Positive kernels for the spin-½ chain with Heisenberg couplings (1/r)(3/4)^(r − 1) and short-range Ising bonds

Each site n ∈ ℤ has a spin Sₙ of length ½ (ħ = 1), and

H = Σₙ Σᵣ J(r) Sₙ·Sₙ₊ᵣ + Σₙ [0.5 SᶻₙSᶻₙ₊₁],

with J(r) = (1/r)(3/4)^(r − 1) for every r ≥ 1. Bound the ground-state energy per site, e, with no cut-off on the range.

Bounds are rounded outwards (lower ones down, upper ones up), and each term of a lower bound, such as the self-energy, is rounded down. Gaps and percentages come from the printed numbers.

For a block of ℓ adjacent spins with total spin T, let Q(ℓ) = T² ≥ 0. Summed over positions, it holds each pair at distance r < ℓ with weight 2(ℓ − r), and each Sₙ² with weight ℓ. Since J = 1, 3/8, 3/16, 27/256, 81/1280, 81/2048, … is convex, the numbers a(ℓ) = [J(ℓ − 1) − 2J(ℓ) + J(ℓ + 1)]/2 are positive: a(4) = 51/2560, a(5) ≈ 0.00923, a(6) ≈ 0.00480, a(7) ≈ 0.00269, …. Per site, the sum of a(ℓ)Q(ℓ) over ℓ ≥ 4 is ½G(0) Sₙ² + Σᵣ G(r) Sₙ·Sₙ₊ᵣ, where G equals J for r ≥ 3 and continues inwards along a straight line, G(2) = 69/256, G(1) = 45/128 and G(0) = 111/256. G is called a positive kernel because this operator is nonnegative. Odd blocks have half-integer spin and Q ≥ 3/4, so it is even at least (3/4)[a(5) + a(7) + …] ≥ 0.0102.

Taking that operator out of H leaves J − G = 83/128 at r = 1 and 27/256 at r = 2, the short-range terms, and the self-energy −(111/512) Sₙ² = −333/2048. Apart from that constant, this is the sum of the translates of

K = (83/256) (S₁·S₂ + S₂·S₃) + (27/256) S₁·S₃ + (1/4) (Sᶻ₁Sᶻ₂ + Sᶻ₂Sᶻ₃),

and so at least K's lowest level per site. The sectors of K begin at −0.3877 for total Sᶻ = ±½ (3 states) and 321/1024 ≈ 0.313 for ±3/2 (1). So e ≥ −0.3877 − 0.1626 + 0.0102 = −0.5401.

A matrix-product state of bond dimension 24, with blocks of over 49 spins bounded piecewise by Cauchy–Schwarz, gives e ≤ −0.476. It has ⟨Q(4)⟩ = 0.78, ⟨Q(5)⟩ = 0.92, ⟨Q(6)⟩ = 0.89, ⟨Q(7)⟩ = 0.99 and ⟨Q(12)⟩ = 1.09. Its Σ a(ℓ)[⟨Q(ℓ)⟩ − min Q(ℓ)] over 4 ≤ ℓ ≤ 49 is 0.0254, which is 40% of the gap from −0.476 down to −0.5401.

Using only blocks with ℓ ≥ 6 gives G(0), …, G(4) ≈ 0.1819, 0.1582, 0.1345, 0.1107, 0.0870, so J − G ≈ 0.8418, 0.2405, 0.0768, 0.0185. Sharing each remaining term unevenly among its copies on five spins gives

K = 0.1 S₁·S₂ + 0.3209 S₂·S₃ + 0.3209 S₃·S₄ + 0.1 S₄·S₅ + 0.2405 S₂·S₄ + 0.0384 S₁·S₄ + 0.0384 S₂·S₅ + 0.0185 S₁·S₅ + 0.1 Sᶻ₁Sᶻ₂ + 0.15 Sᶻ₂Sᶻ₃ + 0.15 Sᶻ₃Sᶻ₄ + 0.1 Sᶻ₄Sᶻ₅.

The sectors of K begin at −0.44114 for total Sᶻ = ±½, −0.231 for ±3/2 and 0.4194 for ±5/2. So e ≥ −0.4412 − 0.0683 (self-energy) + 0.0032 (odd blocks) − 0.0001 (rounding of the couplings) = −0.5064.

Below, couplings that fit in a cluster are bounded by minimizing over density matrices with equal left and right marginals. The longer ones are each set to their least value, −0.75 J(r), or absorbed in a kernel that equals J at those distances. It is the straight line, or an optimized one that may hold any squares of weighted sums of 25 adjacent spins and reweight the odd blocks. A gap is the distance to −0.476 as a fraction of |e| ≈ 0.476.

spins | ΣJ beyond the cluster | bond by bond | gap | straight line | gap | optimized | gap | its time
3 | 0.47 | −0.849 | 78% | −0.5401 | 13% | −0.537 | 13% | 0.1 s
4 | 0.29 | −0.802 | 68% | −0.539 | 13% | −0.537 | 13% | 0.1 s
5 | 0.18 | −0.629 | 32% | −0.506 | 6.3% | −0.505 | 6.1% | 0.1 s
6 | 0.12 | −0.611 | 28% | −0.506 | 6.3% | −0.505 | 6.1% | 0.2 s
7 | 0.078 | −0.547 | 15% | −0.493 | 3.6% | −0.493 | 3.6% | 0.5 s
8 | 0.052 | −0.539 | 13% | −0.493 | 3.6% | −0.492 | 3.4% | 3 s

Altogether −0.492 ≤ e ≤ −0.476. The lower bound comes from the table's optimized entry for eight spins, by a separate certificate that is not printed. On eight spins the optimized kernel leaves a gap of 0.016, 3.9 times smaller than the 0.063 from bounding far bonds one by one. The kernels there, and the uncertified means of Sₙ·Sₙ₊ᵣ, are:

r | J | straight-line G | optimized G | mean with the optimized G | in the trial state
0 | – | 0.061 | 0.065 | – | –
1 | 1.0 | 0.056 | 0.060 | −0.451 | −0.438
2 | 0.38 | 0.050 | 0.056 | 0.188 | 0.172
3 | 0.19 | 0.044 | 0.049 | −0.176 | −0.138
4 | 0.11 | 0.039 | 0.044 | 0.141 | 0.096
5 | 0.063 | 0.033 | 0.037 | −0.176 | −0.085
6 | 0.040 | 0.028 | 0.030 | 0.188 | 0.069
7 | 0.025 | 0.022 | 0.024 | −0.451 | −0.064